The magnetization curve of the spin-½ Heisenberg J₁–J₂ chain

Each site n ∈ ℤ has a spin Sₙ of length ½ (ħ = 1), and

H = H₀ − h Sᶻ_total, with H₀ = Σₙ [Sₙ·Sₙ₊₁ + 2 Sₙ·Sₙ₊₂].

Bound M, the ground state's Sᶻ per site, for h ≥ 0.

Bounds on energies, M and h are rounded outwards (lower ones down, upper ones up). Widths come from the printed bounds.

Let e(h) be the ground-state energy per site. At h = 3.2, the translates of

K = 0.5 S₁·S₂ + 0.5 S₂·S₃ + 2 S₁·S₃ − 1.6 Sᶻ₁ − 1.6 Sᶻ₃

add up to H. The sectors of K begin at 2.35 for total Sᶻ = −3/2 (1 state), −1.5 for −½ (3), −1.5 for ½ (3) and −0.85 for 3/2 (1). So e(3.2) ≥ −1.5.

Below, L ≤ e comes in the same way from clusters of up to eleven spins, with optimized weights. These are separate certificates, which are not printed, and L(3.2) = −1.228 improves on the bound from K. A matrix-product state with ⟨H₀⟩ ≤ ε and magnetization m (both rounded safely) gives e ≤ U = ε − hm, rounded up. Reversing all spins shows that M ≥ 0 for h > 0. A ground state at h is a trial state at h′, so (h′ − h)M ≤ U(h) − L(h′), and the best h′ on each side gives the last column. A cluster certificate proves M = 0.5 for h > 5.063.

h | ε | m | U | L | proved M
0 | −0.8975 | 0 | −0.8975 | −0.945 | within ±0.066
0.4 | −0.8931 | 0.0207 | −0.9013 | −0.947 | 0 to 0.087
0.8 | −0.8798 | 0.043 | −0.9142 | −0.958 | 0 to 0.11
1.2 | −0.8569 | 0.0658 | −0.9358 | −0.976 | 0 to 0.14
1.6 | −0.8234 | 0.0898 | −0.967 | −1.005 | 0.01 to 0.16
2 | −0.7777 | 0.1151 | −1.0079 | −1.046 | 0.04 to 0.19
2.4 | −0.7179 | 0.1422 | −1.0591 | −1.097 | 0.06 to 0.22
2.8 | −0.6557 | 0.1666 | −1.1221 | −1.159 | 0.09 to 0.24
3.2 | −0.5433 | 0.2043 | −1.197 | −1.228 | 0.12 to 0.27
3.6 | −0.4174 | 0.2413 | −1.286 | −1.313 | 0.15 to 0.31
4 | −0.2519 | 0.2847 | −1.3907 | −1.413 | 0.20 to 0.36
4.4 | −0.0487 | 0.3333 | −1.5152 | −1.534 | 0.25 to 0.40
4.8 | 0.314 | 0.4122 | −1.6645 | −1.6739 | 0.32 to 0.47
5.2 | 0.75 | 0.5 | −1.85 | −1.85 | 0.5

The trial magnetization rises at every step of this grid until it saturates.

At h = 2.4, the rows 1.2 and 3.2 give (−0.976 + 1.0591)/1.2 ≤ M ≤ (−1.0591 + 1.228)/0.8. That interval depends on the cluster as follows.

cluster | L(1.2) | L(3.2) | M(2.4) | width, as a part of saturation | time
S₁S₂S₃ | −1.50001 | −1.5 | 0 to 0.5 | 100% | 0.03 s
S₁…S₄ | −1.50001 | −1.50001 | 0 to 0.5 | 100% | 0.03 s
S₁…S₅ | −1.063 | −1.35 | 0 to 0.37 | 74% | 0.05 s
S₁…S₆ | −1.062 | −1.349 | 0 to 0.37 | 74% | 0.07 s
S₁…S₇ | −1.027 | −1.264 | 0.02 to 0.26 | 48% | 0.09 s
S₁…S₈ | −1.019 | −1.256 | 0.03 to 0.25 | 44% | 0.4 s
S₁…S₉ | −0.995 | −1.239 | 0.05 to 0.23 | 36% | 0.8 s
S₁…S₁₀ | −0.993 | −1.233 | 0.05 to 0.22 | 34% | 2 s
up to 11 spins | −0.976 | −1.228 | 0.06 to 0.22 | 32% | 3 s

The rounded table can't prove an exactly flat plateau, but it limits how wide one can be. A state of magnetization M has ⟨H₀⟩ ≥ L + hM for every row of the first table. To be a ground state it must lie at or below every trial energy, which is possible only between the fields listed here for chosen values of M.

M | ⟨H₀⟩ ≥ | lowest h | highest h
0 | −0.945 | 0 | (−0.8569 + 0.945)/0.0658 ≤ 1.34
1/6 | −0.69234 | (−0.69234 + 0.8234)/(1/6 − 0.0898) ≥ 1.70 | (−0.4174 + 0.69234)/(0.2413 − 1/6) ≤ 3.69
1/4 | −0.413 | (−0.413 + 0.6557)/(0.25 − 0.1666) ≥ 2.91 | (−0.0487 + 0.413)/(0.3333 − 0.25) ≤ 4.38